Barta bounds for the odd (1,4) level of charges 1 and 1 in a plane at R = 30

An electron in ℝ² has H = −½Δ − 1/r_A − 1/r_B in atomic units, with A and B fixed 30 apart. With ξ = (r_A+r_B)/30 and η = (r_B−r_A)/30, the odd (1,4) state is y f(ξ)g(η), y being the coordinate across the axis, where f has one node and g has 4 nodes. We enclose its energy E without any integral.

Bounds are rounded outwards (lower ones down, upper ones up). Gaps come from the printed bounds.

For E = −(1/450)p², 2r_Ar_B(H−E) acts on fg as the sum of
X = −(ξ²−1)∂² − 3ξ∂ + p²(ξ²−1) − 60ξ and Y = −(1−η²)∂² + 3η∂ + p²(1−η²).
X's second eigenvalue α and Y's fifth β grow with p and cancel at this level, so α + β ≥ 0 at some p proves E ≥ −(1/450)p². Barta's inequality, applied between the nodes, keeps them within the ranges of Xf/f and Yg/g for trial functions with the right numbers of nodes. These ratios have poles unless Xf and Yg vanish at the nodes.

From below, take p = 5.16, t = (ξ−1)/(ξ+1) in [0,1), and f = (ξ+1)^(4.314) e^(−5.16ξ)h(t). Then Xf/f has the term (10.32×5.814 − 60)ξ ≥ 0.00048, and the rest is −50.9915 − 20.7676t − [t(1−t)²h″ + (1.5 − 14.012t − 8.128t²)h′]/h. Put h = (t−0.1082)exp(∫v dt) with v ≈ 0.6464, which makes Xf vanish at 0.1082. That makes the rest
−38.0979 − 1.5537t + 4.7971t² − 0.4179t³,
whose turning and end values are −38.0979 at t = 0, −38.2256 at 0.17 and −35.2724 at 1. Adding the ξ term's 0.00048, α ≥ −38.226.
Put g = (η+0.871)(η+0.417)(η−0.417)(η−0.871)exp(∫v dη) with v = ℓ + (η+0.871)(η+0.417)(η−0.417)(η−0.871)(0.105η), where ℓ ≈ 2.4275η − 0.3850η³ has the least degree that makes Yg vanish at −0.871, −0.417, 0.417 and 0.871. Then Yg/g = 26.6256 − 26.6256η² − (1−η²)(2.4414 + 4.5117η² − 1.8328η⁴ + 0.7459η⁶ − 0.1014η⁸ + 0.0110η¹⁰) + 3η(2.4414η − 0.4829η³ + 0.105η⁵) − (−14.1379 − 21.4557η² + 4.3114η⁴ − 0.84η⁶), the last bracket coming from differentiating the factor (η+0.871)(η+0.417)(η−0.417)(η−0.871). That is
38.3221 + 0.0839η² + 0.5845η⁴ − 1.4237η⁶ + 0.8473η⁸ − 0.1124η¹⁰ + 0.0110η¹²,
whose turning and end values are 38.3221 at η = 0, 38.3819 at ±0.70 and 38.3127 at ±1. So β ≥ 38.312, α + β ≥ 0.086, and E ≥ −(1/450)(5.16)² ≥ −0.05917. Here and below, coefficients are shown rounded, but each step and value uses the exact ones.

From above, take p = 5.125, and f = (ξ+1)^(4.3536) e^(−5.125ξ)h(t). Then Xf/f has the term (10.25×5.8536 − 60)ξ ≤ −0.0006, and the rest is −51.1548 − 21.1306t − [t(1−t)²h″ + (1.5 − 13.7928t − 8.2072t²)h′]/h. Put h = (t−0.10854)exp(∫v dt) with v ≈ 0.5435, which makes Xf vanish at 0.10854. That makes the rest
−38.1502 − 3.6666t + 3.9643t² − 0.2954t³,
whose turning and end values are −38.1502 at t = 0, −39.0298 at 0.49 and −38.1480 at 1. Adding the ξ term's −0.0006, α ≤ −38.148.
Put g = (η+0.8704)(η+0.4148)(η−0.4148)(η−0.8704)exp(∫v dη) with v = ℓ + (η+0.8704)(η+0.4148)(η−0.4148)(η−0.8704)(0.0947η), where ℓ ≈ 2.3828η − 0.3570η³ has the least degree that makes Yg vanish at −0.8704, −0.4148, 0.4148 and 0.8704. Then Yg/g = 26.2656 − 26.2656η² − (1−η²)(2.3952 + 4.4018η² − 1.6584η⁴ + 0.6517η⁶ − 0.0843η⁸ + 0.0090η¹⁰) + 3η(2.3952η − 0.4450η³ + 0.0947η⁵) − (−14.2638 − 20.9433η² + 3.9658η⁴ − 0.7576η⁶)
= 38.1343 − 0.1433η² + 0.7593η⁴ − 1.2684η⁶ + 0.7360η⁸ − 0.0933η¹⁰ + 0.0090η¹²,
whose turning and end values are 38.1343 at η = 0, 38.1259 at ±0.37, 38.1372 at ±0.72, 38.1280 at ±0.94 and 38.1335 at ±1. So β ≤ 38.138, α + β ≤ −0.01, and E ≤ −(1/450)(5.125)² ≤ −0.05836.

At p = 5.16, α's floor −38.226 becomes −54.77 with the node 0.1082 at 0.0982 and −40.51 with the node 0.1082 at 0.1182. At p = 5.16, β's floor 38.312 becomes 34.20 with the node ±0.417 at ±0.367, 34.49 with the node ±0.417 at ±0.467, 19.32 with the node ±0.871 at ±0.821, 26.57 with the node ±0.871 at ±0.921 and 38.24 without the coefficient 0.105. Without (ξ+1)^(4.314), Xf/f would fall like −44.52ξ and give no bound.

Tuning p, the nodes and the polynomials in the two exponents, of the listed degrees in t and η, gives these bounds on E. It starts from a fit to the finite-difference results below. The slack is how far the floors lie under α and β at the true p.
degrees | lower | upper | gap/(−E) | slack under α, β | time
1, 4 | −0.05910 | −0.05833 | 1.3% | 0.07, 0.06 | 0.1 s
1, 6 | −0.05903 | −0.05838 | 1.1% | 0.07, 0.006 | 0.1 s
2, 8 | −0.058959 | −0.058933 | 0.044% | 0.02, 0.0005 | 0.1 s
2, 10 | −0.058958 | −0.058933 | 0.042% | 0.02, 2×10⁻⁵ | 0.1 s
3, 12 | −0.05893705 | −0.05893609 | 0.0016% | 0.0001, 3×10⁻⁶ | 0.1 s
4, 16 | −0.058936930 | −0.058936881 | 8.3×10⁻⁵% | 3×10⁻⁵, <10⁻⁶ | 0.4 s

Finite differences, uncertified, give E ≈ −0.0589369 and α = −β ≈ −38.28, with f vanishing at t ≈ 0.109 and g vanishing at η ≈ ±0.416 and ±0.871.